Choosing operators to bound an observable: two C–O σ bonds and one lone pair of 1,4-dioxane

1,4-dioxane (C₄H₈O₂, SMILES C1COCCO1, with its heavy atoms numbered from the left). Bond lengths in Å: C5–O6, C1–O6 1.41. We keep 6 electrons in 5 delocalized RHF/6-31G orbitals, named by their main parts, and freeze the other 42. Filled in the mean field: 1 = σ(C1–O6) + σ(C5–O6), 2 = σ(C1–O6) − σ(C5–O6), 3 = p(O6). Empty: 4 = σ*(C1–O6) + σ*(C5–O6), 5 = σ*(C1–O6) − σ*(C5–O6).

Let a_p and b_p remove an up and a down electron from orbital p, and E_pq = a_p†a_q + b_p†b_q. Then H = Σ h_pq E_pq + ½ Σ (pq|rs) (E_pq E_rs − δ_qr E_ps) is defined by these rounded integrals, with h_pq = h_qp and (pq|rs) = (qp|rs) = (rs|pq). Any others are set to zero. That can drop small repulsion integrals, apart from their mean field, which we add to h. With that and the rounding, this H is only a model of the active space. Energies are in millihartree.
h11 = −4337, h22 = −3681, h33 = −3678, h44 = −2606, h55 = −2670, h13 = −2, h14 = 700, h25 = 667, h34 = 19
(11|11) = 785, (11|22) = 640, (11|33) = 657, (11|44) = 607, (11|55) = 594, (22|22) = 629, (22|33) = 602, (22|44) = 535, (22|55) = 590, (33|33) = 758, (33|44) = 519, (33|55) = 567, (44|44) = 532, (44|55) = 526, (55|55) = 585
(12|12) = 126, (13|13) = 81, (14|14) = 136, (15|15) = 47, (23|23) = 28, (24|24) = 69, (25|25) = 153, (34|34) = 30, (35|35) = 18, (45|45) = 121
(11|14) = −172, (11|25) = −106, (11|34) = −3, (22|14) = −95, (22|25) = −114, (22|34) = −3, (33|13) = 2, (33|14) = −169, (33|25) = −177, (33|34) = −5, (44|14) = −85, (44|25) = −40, (44|34) = −3, (55|14) = −77, (55|25) = −97, (55|34) = −3
(12|15) = 6, (12|24) = 40, (12|45) = 105, (13|34) = −41, (14|25) = 108, (14|34) = 2, (15|24) = 50, (15|45) = 33, (23|35) = −19, (24|45) = 64, (25|34) = 2

E₀ is the lowest energy of this finite-basis H for 6 electrons with total spin 0. ⟨H⟩ is linear in the moments γ_pq = ⟨E_pq⟩ and Γ(pq|rs) = ⟨E_pq E_rs⟩ − δ_qr γ_ps, the spin-free one- and two-electron reduced density matrices (RDMs). As H is real, we can take the state to be real, with γ_pq = γ_qp and Γ(pq|rs) = Γ(rs|pq) = Γ(qp|sr). Minimizing ⟨H⟩ over all values of the moments that meet a chosen set of necessary conditions is a semidefinite program, and gives a lower bound (the variational 2-RDM method, or bootstrap).

Our operators are the excitations E_pq, the triplet excitations M_pq = √6 b_p†a_q, the singlet pairs S_pq = b_q a_p + b_p a_q, the triplet pairs T_pq = √6 a_q a_p, the hole pairs S† and T†, and c_p = √2 a_p and c†. The square roots only clear fractions. Averaging a state over all directions of its spin leaves γ and Γ unchanged, so we always do so, for trial states too. Then γ and Γ determine the averages of our operators' products. Normal ordering gives
⟨E_pq†E_rs⟩ = δ_pr γ_qs + Γ(qp|rs)
⟨M_pq†M_rs⟩ = 3δ_pr γ_qs − Γ(qp|rs) − 2Γ(qs|rp)
⟨S_pq†S_rs⟩ = Γ(pr|qs) + Γ(ps|qr)

The N-representability conditions that we impose are:
- Sum rules, two for the number of electrons and one for the total spin: Σ γ_pp = 6, Σ_r Γ(pq|rr) = 5γ_pq and Σ_r Γ(pr|rq) = −γ_pq.
- Box bounds: 0 ≤ γ_pp ≤ 2, 0 ≤ Γ(pp|qq) ≤ 4, and any other γ is within ±1 and Γ within ±2.
- ⟨A†A⟩ ≥ 0 for each single operator A above.
- The square O†O has ⟨O†O⟩ ≥ 0 for every real combination O of the operators in a chosen basis, so that their moment matrix ⟨A†B⟩ is positive semidefinite. It has a block for each type of operator, and the constant 1 counts as type E. Complete blocks give the P (S, T), Q (S†, T†) and G (E, M) conditions.

This H is small enough to diagonalize, so we do that first. To make a trial state, we take the main kets of the exact lowest state, and optimize and round their amplitudes. This trial state, which we don't normalize, gives an upper bound. In its kets, pq creates the singlet pair a_p†b_q† + a_q†b_p†, and pp creates a_p†b_p†.
ψ = 500|11 22 33⟩ − 40|11 33 55⟩ − 26|22 33 44⟩ − 21|11 33 44⟩ + 15|12 33 45⟩ − 9|11 22 44⟩ − 9|14 25 33⟩ − 9|22 33 55⟩ − 4|11 22 55⟩ + 4|33 44 55⟩ + 3|14 22 33⟩
Its energy is U ≈ −14133.097, and its correlation energy, counted from its first ket, is 39. The orbitals hold 1.99, 1.98, 2.00, 0.02 and 0.02 electrons, each rounded separately. By the gap we mean U minus the lower bound, and by a gain or loss a rise or fall of the lower bound. We also solve with complete blocks beforehand, and use that bound and E₀ to judge our progress and decide when to stop.

We want to bound X = γ11 in the lowest state with this number and spin. It is the number of electrons in orbital 1, and is 1.9869 in ψ. That lowest state has ⟨H⟩ ≤ U, so we add that to the conditions, and find the least and the greatest X that they allow. We start from the 77 operators that come nearest to annihilating ψ, add 6 by a greedy search for the energy's bound, and drop 32 that add little to it. That gives this basis:
Block E: all but the constant, E11, E13, E22, E23, E31, E33, E42, E43, E51 and E53
Block M: all but M13, M15, M24, M33, M34, M35, M41, M43, M51, M52 and M53
Block S: S24, S45
Block S†: all but S15†
Block T†: all but T12†, T15†, T24† and T45†

We first find the interval that complete blocks allow, so that we can stop if ours gets nearly as narrow. At each step we look for single operators or groups of up to three that would rule out the solution at either end, and shortlist them by cheap estimates that use ψ. We try each candidate by solving for both ends again, and keep the one that narrows the interval most per operator. Those that we show or work through are picked afterwards: the winner, the best for each end and for the energy, and a sample that favours the better ones. We give each with the lowest eigenvalue that its block would have at each end's solution, and with what it would gain for the energy's own lower bound. The ends are rounded outwards, and their rises and falls follow from the rounded ends. Choices are made before rounding, and ties or very near ties are broken arbitrarily. Gains, losses and computed bounds follow from the rounded gaps, so a very small gain or loss shows as zero. Moments, matrix entries, weights and other diagnostics are each rounded from unrounded values, so they can disagree in the last digits, or show as zero when small. Numbers are computed in floating point unless they are called proved. Proved bounds are also rounded outwards, and the proof rounds U up. By the minimizer we mean the optimal moments, taken near their analytic centre if they aren't unique.

Step 1. Now 1.9637 ≤ X ≤ 1.9955, and the gap is 5.64. We try 25 candidates, and show 10.
The solution with the least X has Γ(24|42) = −0.031 (−0.013 in ψ; coefficient 69 in ⟨H⟩, counting every term with this moment) and Γ(15|42) = −0.007 (0.001 in ψ; coefficient 100 in ⟨H⟩). For A = E15, B = E24 and C = E42,
⟨A†A⟩ = γ55 + Γ(15|51) = 0.007
⟨A†B⟩ = Γ(15|42) = −0.0067, ⟨B†B⟩ = γ44 + Γ(24|42) = 0.007
⟨A†C⟩ = Γ(15|24) = −0.084, ⟨B†C⟩ = Γ(24|24) = −0.077, ⟨C†C⟩ = γ22 + Γ(24|42) = 1.94
So O = A + B + 0.1C has ⟨O†O⟩ = −0.012, against 0.0061 in ψ.
add | eigenvalue at the least X | at the greatest | rise of the least X | fall of the greatest | gain for the energy
E11 | −0.0051 | −0.0010 | 0.0005 | 0.0001 | 0.18
E42 | −0.0081 | −0.0036 | 0.0024 | 0.0005 | 0.84
E51 | −0.0045 | −0.000045 | 0.0007 | 0.0001 | 0.15
M15 | −0.010 | −0.0017 | 0.0008 | 0.0001 | 0.01
M15, M24, M51 | −0.011 | −0.011 | 0.0008 | 0.0003 | 0.06
M34 | −0.0035 | −0.0039 | 0.0001 | 0.0001 | 0.02
M41, M52 | −0.056 | −0.0044 | 0.0020 | 0.0002 | 0.43
M52 | −0.014 | −0.0012 | 0.0005 | 0.0001 | 0.00
S12 | −0.0020 | −0.00074 | 0.0001 | 0.0001 | 0.05
T45† | −0.00082 | −0.00086 | 0.0001 | 0.0001 | 0.02
We keep E42.

Step 2. Now 1.9661 ≤ X ≤ 1.9950, and the gap is 4.80. We try 24 candidates, and show 8.
The solution with the least X has Γ(25|25) = −0.2127 (−0.16 in ψ; coefficient 153 in ⟨H⟩), Γ(22|22) = 1.96 and Γ(55|55) = 0.0221. For O = S55 + 0.1 S22,
⟨O†O⟩ = 2Γ(55|55) + 0.02Γ(22|22) + 0.4Γ(25|25) = 0.04420 + 0.03920 − 0.08508 = −0.00168, against 0.0032 in ψ.
add | at the least | at the greatest | rise | fall | energy
E11 | −0.0079 | −0.0017 | 0.0014 | 0.0002 | 0.38
1 | −0.0078 | −0.0017 | 0.0014 | 0.0002 | 0.37
E33 | −0.0079 | −0.0018 | 0.0014 | 0.0002 | 0.38
E43 | −0.00080 | −0.0019 | 0.0000 | 0.0001 | 0.09
M15 | −0.0052 | −0.0021 | 0.0003 | 0.0001 | 0.01
M41, M52 | −0.060 | −0.0093 | 0.0018 | 0.0003 | 0.57
S11, S22, S55 | −0.0035 | 0 | 0.0000 | 0.0000 | 0.00
S22, S55 | −0.0019 | 0 | 0.0000 | 0.0000 | 0.00
We keep E11.

Step 3. Now 1.9675 ≤ X ≤ 1.9948, and the gap is 4.42. We try 22 candidates, and show 7.
The solution with the least X has Γ(25|25) = −0.22 (−0.16 in ψ; coefficient 153 in ⟨H⟩) and Γ(15|24) = −0.09 (−0.02 in ψ; coefficient 100 in ⟨H⟩). For A = M25, B = M52 and C = M41,
⟨A†A⟩ = 3γ55 − 2Γ(22|55) − Γ(25|52) = 0.074
⟨A†B⟩ = −3Γ(25|25) = 0.656, ⟨B†B⟩ = 3γ22 − 2Γ(22|55) − Γ(25|52) = 5.89
⟨A†C⟩ = −Γ(14|25) − 2Γ(15|24) = 0.31, ⟨B†C⟩ = −2Γ(12|54) − Γ(14|52) = 0.02, ⟨C†C⟩ = 3γ11 − 2Γ(11|44) − Γ(14|41) = 5.88
So O = A − 0.1B − 0.05C has ⟨O†O⟩ = −0.014, against 0.0050 in ψ.
add | at the least | at the greatest | rise | fall | energy
E22 | −0.0037 | −0.00041 | 0.0004 | 0.0000 | 0.12
E33 | −0.00084 | −0.00044 | 0.0001 | 0.0000 | 0.01
E51 | −0.0043 | −0.00024 | 0.0014 | 0.0000 | 0.34
M15 | −0.0056 | −0.00022 | 0.0006 | 0.0000 | 0.03
M35 | −0.0018 | −0.0019 | 0.0000 | 0.0000 | 0.00
M41 | −0.012 | −0.0026 | 0.0002 | 0.0000 | 0.07
M41, M52 | −0.068 | −0.0087 | 0.0027 | 0.0003 | 0.80
We keep M41 and M52.

Step 4. Now 1.9702 ≤ X ≤ 1.9945, and the gap is 3.62. We try 21 candidates, and show 11.
The solution with the least X has Γ(45|45) = −0.007 (0.009 in ψ; coefficient 121 in ⟨H⟩), Γ(14|14) = −0.188 (−0.10 in ψ; coefficient 136 in ⟨H⟩), Γ(11|11) = 1.96, Γ(15|15) = −0.06, Γ(44|44) = 0.018 and Γ(55|55) = 0.014. For O = S44 + 0.6 S55 + 0.1 S11,
⟨O†O⟩ = 2Γ(44|44) + 0.72Γ(55|55) + 0.02Γ(11|11) + 2.4Γ(45|45) + 0.4Γ(14|14) + 0.24Γ(15|15) = 0.036 + 0.010 + 0.039 − 0.017 − 0.075 − 0.014 = −0.021, against 0.039 in ψ.
add | at the least | at the greatest | rise | fall | energy
1 | −0.0041 | −0.00092 | 0.0015 | 0.0001 | 0.31
E22 | −0.016 | −0.0024 | 0.0016 | 0.0001 | 0.37
E31 | −0.0015 | −0.000077 | 0.0000 | 0.0000 | 0.01
E43 | −0.0020 | −0.0020 | 0.0001 | 0.0000 | 0.06
E51 | −0.0044 | −0.00030 | 0.0022 | 0.0001 | 0.44
M15, M24 | −0.0067 | −0.0082 | 0.0003 | 0.0002 | 0.11
M15, M24, M51 | −0.022 | −0.013 | 0.0015 | 0.0008 | 0.78
M24 | −0.0024 | −0.0026 | 0.0000 | 0.0000 | 0.05
M34 | −0.0061 | −0.00047 | 0.0001 | 0.0000 | 0.03
S11, S44, S55 | −0.016 | −0.0012 | 0.0007 | 0.0000 | 0.08
T45† | −0.0010 | −0.00050 | 0.0001 | 0.0000 | 0.04
We keep E51.

Step 5. Now 1.9724 ≤ X ≤ 1.9944, and the gap is 3.18. We try 23 candidates, and show 10.
The solution with the least X has Γ(35|53) = −0.027 (−0.020 in ψ; coefficient 18 in ⟨H⟩) and Γ(24|42) = −0.023 (−0.013 in ψ; coefficient 69 in ⟨H⟩). For A = E35, B = E24, C = E42 and D = E53,
⟨A†A⟩ = γ55 + Γ(35|53) = 0.00174
⟨A†B⟩ = Γ(24|53) = −0.00017, ⟨B†B⟩ = γ44 + Γ(24|42) = 0.00542
⟨A†C⟩ = Γ(24|35) = 0.0315, ⟨B†C⟩ = Γ(24|24) = −0.0730, ⟨C†C⟩ = γ22 + Γ(24|42) = 1.95
⟨A†D⟩ = Γ(35|35) = −0.0329, ⟨B†D⟩ = Γ(24|35) = 0.0315, ⟨C†D⟩ = Γ(24|53) = 0.00, ⟨D†D⟩ = γ33 + Γ(35|53) = 1.97
So O = A − 0.6B − 0.04C + 0.03D has ⟨O†O⟩ = −0.00034, against 0.0015 in ψ.
add | at the least | at the greatest | rise | fall | energy
E22 | −0.012 | −0.0027 | 0.0013 | 0.0002 | 0.37
E23 | −0.00076 | −0.0018 | 0.0001 | 0.0001 | 0.10
E33 | −0.0038 | −0.0012 | 0.0004 | 0.0001 | 0.11
E53 | −0.0010 | −0.00042 | 0.0001 | 0.0000 | 0.04
M13 | −0.0010 | −0.0016 | 0.0000 | 0.0000 | 0.01
M15, M24, M51 | −0.024 | −0.014 | 0.0019 | 0.0010 | 1.02
M35 | −0.0030 | −0.0088 | 0.0000 | 0.0000 | 0.01
S11, S22, S44 | −0.0073 | −0.0040 | 0.0001 | 0.0000 | 0.02
S15† | −0.0012 | −0.0043 | 0.0001 | 0.0000 | 0.00
T45† | −0.0011 | −0.00055 | 0.0001 | 0.0000 | 0.02
We keep E22.

Step 6. Now 1.9737 ≤ X ≤ 1.9942, and the gap is 2.812. We try 23 candidates, and show 7.
The solution with the greatest X has Γ(11|22) = 3.951 (3.935 in ψ). For A = M12, B = M45, C = M21 and D = M24,
⟨A†A⟩ = 3γ22 − 2Γ(11|22) − Γ(12|21) = 0.006349
⟨A†B⟩ = −Γ(12|54) − 2Γ(14|52) = −0.011423, ⟨B†B⟩ = 3γ55 − 2Γ(44|55) − Γ(45|54) = 0.04303
⟨A†C⟩ = −3Γ(12|12) = −0.012760, ⟨B†C⟩ = −Γ(12|45) − 2Γ(15|42) = −0.00104, ⟨C†C⟩ = 3γ11 − 2Γ(11|22) − Γ(12|21) = 0.05138
⟨A†D⟩ = −3Γ(12|42) = −0.00133, ⟨B†D⟩ = −3Γ(24|54) = 0.00357, ⟨C†D⟩ = 3γ14 − Γ(12|24) − 2Γ(14|22) = −0.00171, ⟨D†D⟩ = 3γ44 − 2Γ(22|44) − Γ(24|42) = 0.0122
So O = A + 0.27B + 0.26C + 0.07D has ⟨O†O⟩ = −0.000044, against 0.0085 in ψ.
add | at the least | at the greatest | rise | fall | energy
1 | −0.00019 | −0.000095 | 0.0002 | 0.0000 | 0.062
E23 | −0.00070 | −0.0016 | 0.0000 | 0.0000 | 0.045
E53 | −0.0011 | −0.00041 | 0.0001 | 0.0000 | 0.075
M15, M24, M51 | −0.018 | −0.013 | 0.0013 | 0.0009 | 0.749
M24 | −0.000047 | −0.00026 | 0.0000 | 0.0000 | 0.003
M24, M51 | −0.00084 | −0.0054 | 0.0000 | 0.0001 | 0.067
M35 | −0.0038 | −0.00081 | 0.0000 | 0.0000 | 0.008
We keep M15, M24 and M51.

Step 7. Now 1.9750 ≤ X ≤ 1.9933, and the gap is 2.063. We try 23 candidates, and show 10.
The solution with the least X has Γ(45|45) = 0.000 (0.009 in ψ; coefficient 121 in ⟨H⟩), Γ(25|25) = −0.177 (−0.158 in ψ; coefficient 153 in ⟨H⟩), Γ(22|22) = 1.97, Γ(24|24) = −0.09, Γ(44|44) = 0.012 and Γ(55|55) = 0.011. For O = S55 + 0.5 S44 + 0.1 S22,
⟨O†O⟩ = 2Γ(55|55) + 0.5Γ(44|44) + 0.02Γ(22|22) + 2Γ(45|45) + 0.4Γ(25|25) + 0.2Γ(24|24) = 0.022 + 0.006 + 0.039 + 0.000 − 0.071 − 0.018 = −0.022, against 0.0088 in ψ.
add | at the least | at the greatest | rise | fall | energy
1 | −0.00022 | −0.000062 | 0.0003 | 0.0000 | 0.039
E13 | −0.00045 | −0.0043 | 0.0000 | 0.0000 | 0.015
E43 | −0.0028 | −0.0034 | 0.0003 | 0.0001 | 0.133
E53 | −0.0012 | −0.00050 | 0.0002 | 0.0000 | 0.052
M35 | −0.0057 | −0.0082 | 0.0000 | 0.0000 | 0.026
M43 | −0.00045 | −0.000061 | 0.0000 | 0.0000 | 0.027
M53 | −0.00043 | −0.0012 | 0.0000 | 0.0000 | 0.029
S11, S22, S44 | −0.016 | −0.0057 | 0.0011 | 0.0002 | 0.306
S22, S33, S55 | −0.011 | −0.0058 | 0.0006 | 0.0002 | 0.234
S22, S44, S55 | −0.018 | −0.016 | 0.0009 | 0.0004 | 0.284
We keep E43.

Step 8. Now 1.9753 ≤ X ≤ 1.9932, and the gap is 1.930. We try 19 candidates, and show 8.
The solution with the least X has Γ(14|14) = −0.177 (−0.10 in ψ; coefficient 136 in ⟨H⟩), Γ(11|11) = 1.97, Γ(12|12) = 0.01, Γ(22|22) = 1.97, Γ(24|24) = −0.09 and Γ(44|44) = 0.0121. For O = S44 + 0.1 S11 + 0.04 S22,
⟨O†O⟩ = 2Γ(44|44) + 0.02Γ(11|11) + 0.0032Γ(22|22) + 0.4Γ(14|14) + 0.16Γ(24|24) + 0.016Γ(12|12) = 0.0242 + 0.0394 + 0.0063 − 0.0708 − 0.0144 + 0.0002 = −0.0151, against 0.011 in ψ.
add | at the least | at the greatest | rise | fall | energy
S11, S22, S44 | −0.016 | −0.0064 | 0.0012 | 0.0003 | 0.320
1 | −0.00024 | −0.000079 | 0.0004 | 0.0001 | 0.039
E23 | −0.00093 | −0.00049 | 0.0002 | 0.0000 | 0.016
M43 | −0.00024 | −0.00020 | 0.0001 | 0.0001 | 0.041
S22, S44, S55 | −0.019 | −0.016 | 0.0010 | 0.0005 | 0.302
S22, S55 | −0.010 | −0.0054 | 0.0007 | 0.0002 | 0.231
T12† | −0.000042 | −0.00048 | 0.0000 | 0.0000 | 0.002
T45† | −0.00044 | −0.00087 | 0.0001 | 0.0000 | 0.013
We keep S11, S22 and S44.

Step 9. Now 1.9765 ≤ X ≤ 1.9929, and the gap is 1.610. We try 17 candidates, and show 4.
The solution with the least X has Γ(23|35) = −0.006 (0.001 in ψ; coefficient −38 in ⟨H⟩). For A = E32, B = E35 and C = E23,
⟨A†A⟩ = γ22 + Γ(23|32) = 0.00123
⟨A†B⟩ = γ25 + Γ(23|35) = −0.00088, ⟨B†B⟩ = γ55 + Γ(35|53) = 0.0011
⟨A†C⟩ = Γ(23|23) = 0.0051, ⟨B†C⟩ = Γ(23|53) = −0.0002, ⟨C†C⟩ = γ33 + Γ(23|32) = 0.023
So O = A + 0.6B − 0.2C has ⟨O†O⟩ = −0.00050, against 0.00063 in ψ.
add | at the least | at the greatest | rise | fall | energy
E13 | −0.0027 | −0.0018 | 0.0000 | 0.0000 | 0.001
E23 | −0.00060 | −0.0011 | 0.0001 | 0.0000 | 0.016
M34 | −0.00047 | −0.00094 | 0.0001 | 0.0000 | 0.005
S55 | −0.026 | −0.013 | 0.0014 | 0.0005 | 0.235
We keep S55.

Step 10. Now 1.97799 ≤ X ≤ 1.99239, and the gap is 1.375. We try 22 candidates, and show 9.
The solution with the greatest X has this moment matrix. For A = E31 and B = E13,
⟨A†A⟩ = γ11 + Γ(13|31) = 0.00096
⟨A†B⟩ = Γ(13|13) = 0.00308, ⟨B†B⟩ = γ33 + Γ(13|31) = 0.0057
So O = A − 0.5B has ⟨O†O⟩ = −0.00070, against 0.0019 in ψ.
add | at the least | at the greatest | rise | fall | energy
E13 | −0.0024 | −0.00023 | 0.00000 | 0.00000 | 0.001
E13, E31 | −0.0026 | −0.0010 | 0.00001 | 0.00005 | 0.003
E53 | −0.00024 | −0.00013 | 0.00002 | 0.00001 | 0.008
S14 | −0.0010 | −0.00020 | 0.00007 | 0.00000 | 0.011
S14, S25, S33 | −0.0059 | −0.0051 | 0.00053 | 0.00030 | 0.134
S25 | −0.00029 | 0 | 0.00002 | 0.00000 | 0.003
S33 | −0.0037 | −0.0049 | 0.00037 | 0.00028 | 0.106
S15† | −0.0037 | −0.0010 | 0.00000 | 0.00000 | 0.001
T12† | −0.000090 | −0.00082 | 0.00000 | 0.00002 | 0.006
We keep S33, which takes a singlet pair from p(O6).

Step 11. Now 1.97836 ≤ X ≤ 1.99211, and the gap is 1.269. We try 18 candidates, and show 5.
The solution with the greatest X has Γ(45|54) = −0.001 (0.005 in ψ; coefficient 121 in ⟨H⟩). For A = S45 and B = S12,
⟨A†A⟩ = Γ(44|55) + Γ(45|54) = 0.0059
⟨A†B⟩ = Γ(14|25) + Γ(15|24) = −0.125, ⟨B†B⟩ = Γ(11|22) + Γ(12|21) = 1.98
So O = A + 0.06B has ⟨O†O⟩ = −0.0020, against 0.00066 in ψ.
add | at the least | at the greatest | rise | fall | energy
E53 | −0.00019 | −0.00016 | 0.00002 | 0.00002 | 0.007
M34 | −0.00013 | −0.00083 | 0.00006 | 0.00003 | 0.021
M43 | −0.000092 | −0.00026 | 0.00007 | 0.00009 | 0.039
S12 | −0.0027 | −0.0029 | 0.00026 | 0.00031 | 0.113
S25 | −0.00029 | −0.000002 | 0.00002 | 0.00000 | 0.005
We keep S12.

We have added 16 operators. We stop here, because little is left to gain in this way. A greedy search for the energy's bound, in which we allow larger groups, would have added E33, E42, E43, E51, M15, M24, M41, M43, M51, M52, S11, S12, S22, S33, S44 and S55 instead.
basis | least X | greatest X | energy's gap
chosen for X | 1.9786 | 1.9918 | 1.156
chosen for the energy | 1.9786 | 1.9918 | 1.120
complete | 1.9791 | 1.9915 | 1.036

For a proof, we bound H + fX from below with our basis, where 1/|f| is about the multiplier of the energy condition at each end. The certificates, rounded to rational numbers and verified in exact arithmetic, prove that in every state with this number and spin:
⟨H⟩ + 280X ≥ −13579.09, so ⟨H⟩ ≤ −14133.09 gives X ≥ 1.9785.
⟨H⟩ − 460X ≥ −15049.33, so ⟨H⟩ ≤ −14133.09 gives X ≤ 1.9919.
So we have proved 1.9785 ≤ X ≤ 1.9919 in the lowest state of this H with this number and spin. The exact state from our earlier diagonalization has X ≈ 1.9869.